Temple's inequality by Wick ordering in three dimensions

(a) A particle in three dimensions has H = −∇² + V with V = x⁴/4 + x²y² + y²z² + x² − xz/10 + y² + 4z² (ħ²/2m = 1). E₀ is its lowest energy. Enclose E₀ from the mean and variance of H in a Gaussian.
(b) As in (a), with V = x⁴/4 + x²y² + y²z² + x² − xz/10 + 4y² + 4z².

Bounds are rounded outwards (lower ones down, upper ones up), and energy variances are rounded up. Gaps and percentages come from the rounded numbers as printed.

(a) The ground state is unchanged by every reversal of coordinates that keeps V; let E₁ be the next such level. With V₀ = x² + y² + 25z²/9,
  V − V₀ = (1/4)(x² − 1)² + x²y² + y²z² + (1/2)(x − z/10)² + 2191z²/1800 − 1/4
V₀'s first such excited state is the one that grows as x² times its Gaussian, at 1 + 1 + 5/3 + 2 + 2 = 23/3, so E₁ ≥ 23/3 − 1/4 > 37/5 = ρ. If E₁ ≥ ρ, then (H − E₀)(H − ρ) ≥ 0, so a state of mean energy η < ρ and variance σ² gives Temple's bounds η − σ²/(ρ − η) ≤ E₀ ≤ η.

If a Gaussian φ² gives x the variance α, the Wick powers :x²: = x² − α, :x³: = x³ − 3αx and :x⁴: = x⁴ − 6αx² + 3α² are orthogonal, with ⟨(:xⁿ:)²⟩ = n!αⁿ. Mixed powers are their products. In them, the constant term of Hφ/φ is η and the rest gives σ².

Take φ = e^(−3x²/4 − 3y²/4 − z²), with variances (1/3, 1/3, 1/4). Then
  Hφ/φ = x⁴/4 + x²y² + y²z² − 5x²/4 − xz/10 − 5y²/4 + 5
    = (1/4):x⁴: + :x²y²: + :y²z²: − (5/12):x²: − (1/10):xz: − (2/3):y²: + (1/3):z²: + 40/9
  σ² = (1/4)²(8/27) + (4/81) + (1/36) + (5/12)²(2/9) + (1/10)²(1/12) + (2/3)²(2/9) + (1/3)²(1/8) ≤ 0.248
with 40% of that from :y²:. So η = 40/9 and E₀ ≥ 40/9 − 0.248/(37/5 − 40/9) > 4.360.

Take φ = e^(−3x²/4 − 13y²/20 − 21z²/20), with variances (1/3, 5/13, 5/21). Then
  Hφ/φ = x⁴/4 + x²y² + y²z² − 5x²/4 − xz/10 − 69y²/100 − 41z²/100 + 49/10
    = (1/4):x⁴: + :x²y²: + :y²z²: − (19/52):x²: − (1/10):xz: − (83/700):y²: − (33/1300):z²: + 6038/1365
  σ² = (1/4)²(8/27) + (100/1521) + (2500/74529) + (19/52)²(2/9) + (1/10)²(5/63) + (83/700)²(50/169) + (33/1300)²(50/441) ≤ 0.153
with 43% of that from :x²y²:. So η = 6038/1365 and E₀ ≥ 6038/1365 − 0.153/(37/5 − 6038/1365) > 4.372.

So 4.372 ≤ E₀ ≤ 4.424, a gap of 1.2% of the zero-point energy. Numerically (uncertified) E₀ ≈ 4.4074. On the same scale the lower bounds 4.360 and 4.372 miss it by 1.1% and 0.80%, and the upper bounds 4.445 and 4.424 by 0.85% and 0.38%.

(b) With V₀ = 16x²/9 + 4y² + 25z²/9,
  V − V₀ = (1/4)(x² − 88/45)² + x²y² + y²z² + (1/5)(x − z/4)² + 871z²/720 − 1936/2025
V₀'s first such excited state is the one that grows as x² times its Gaussian, at 4/3 + 2 + 5/3 + 8/3 + 8/3 = 31/3, so E₁ ≥ 31/3 − 1936/2025 > 93/10 = ρ.

Take φ = e^(−3x²/4 − y² − z²), with variances (1/3, 1/4, 1/4). Then
  Hφ/φ = x⁴/4 + x²y² + y²z² − 5x²/4 − xz/10 + 11/2
    = (1/4):x⁴: + :x²y²: + :y²z²: − (1/2):x²: − (1/10):xz: + (7/12):y²: + (1/4):z²: + 85/16
  σ² = (1/4)²(8/27) + (1/36) + (1/64) + (1/2)²(2/9) + (1/10)²(1/12) + (7/12)²(1/8) + (1/4)²(1/8) ≤ 0.169
with 33% of that from :x²:. So η = 85/16 and E₀ ≥ 85/16 − 0.169/(93/10 − 85/16) > 5.2701.

Take φ = e^(−2x²/3 − 13y²/12 − z²), with variances (3/8, 3/13, 1/4). Then
  Hφ/φ = x⁴/4 + x²y² + y²z² − 7x²/9 − xz/10 − 25y²/36 + 11/2
    = (1/4):x⁴: + :x²y²: + :y²z²: + (29/1872):x²: − (1/10):xz: − (5/72):y²: + (3/13):z²: + 17631/3328
  σ² = (1/4)²(243/512) + (81/2704) + (9/676) + (29/1872)²(9/32) + (1/10)²(3/32) + (5/72)²(18/169) + (3/13)²(1/8) ≤ 0.0812
with 37% of that from :x²y²:. So η = 17631/3328 and E₀ ≥ 17631/3328 − 0.0812/(93/10 − 17631/3328) > 5.2774.

So 5.2774 ≤ E₀ ≤ 5.2978, a gap of 0.39% of the zero-point energy. Numerically (uncertified) E₀ ≈ 5.29183. On the same scale the lower bounds 5.2701 and 5.2774 miss it by 0.41% and 0.27%, and the upper bounds 5.3125 and 5.2978 by 0.39% and 0.11%.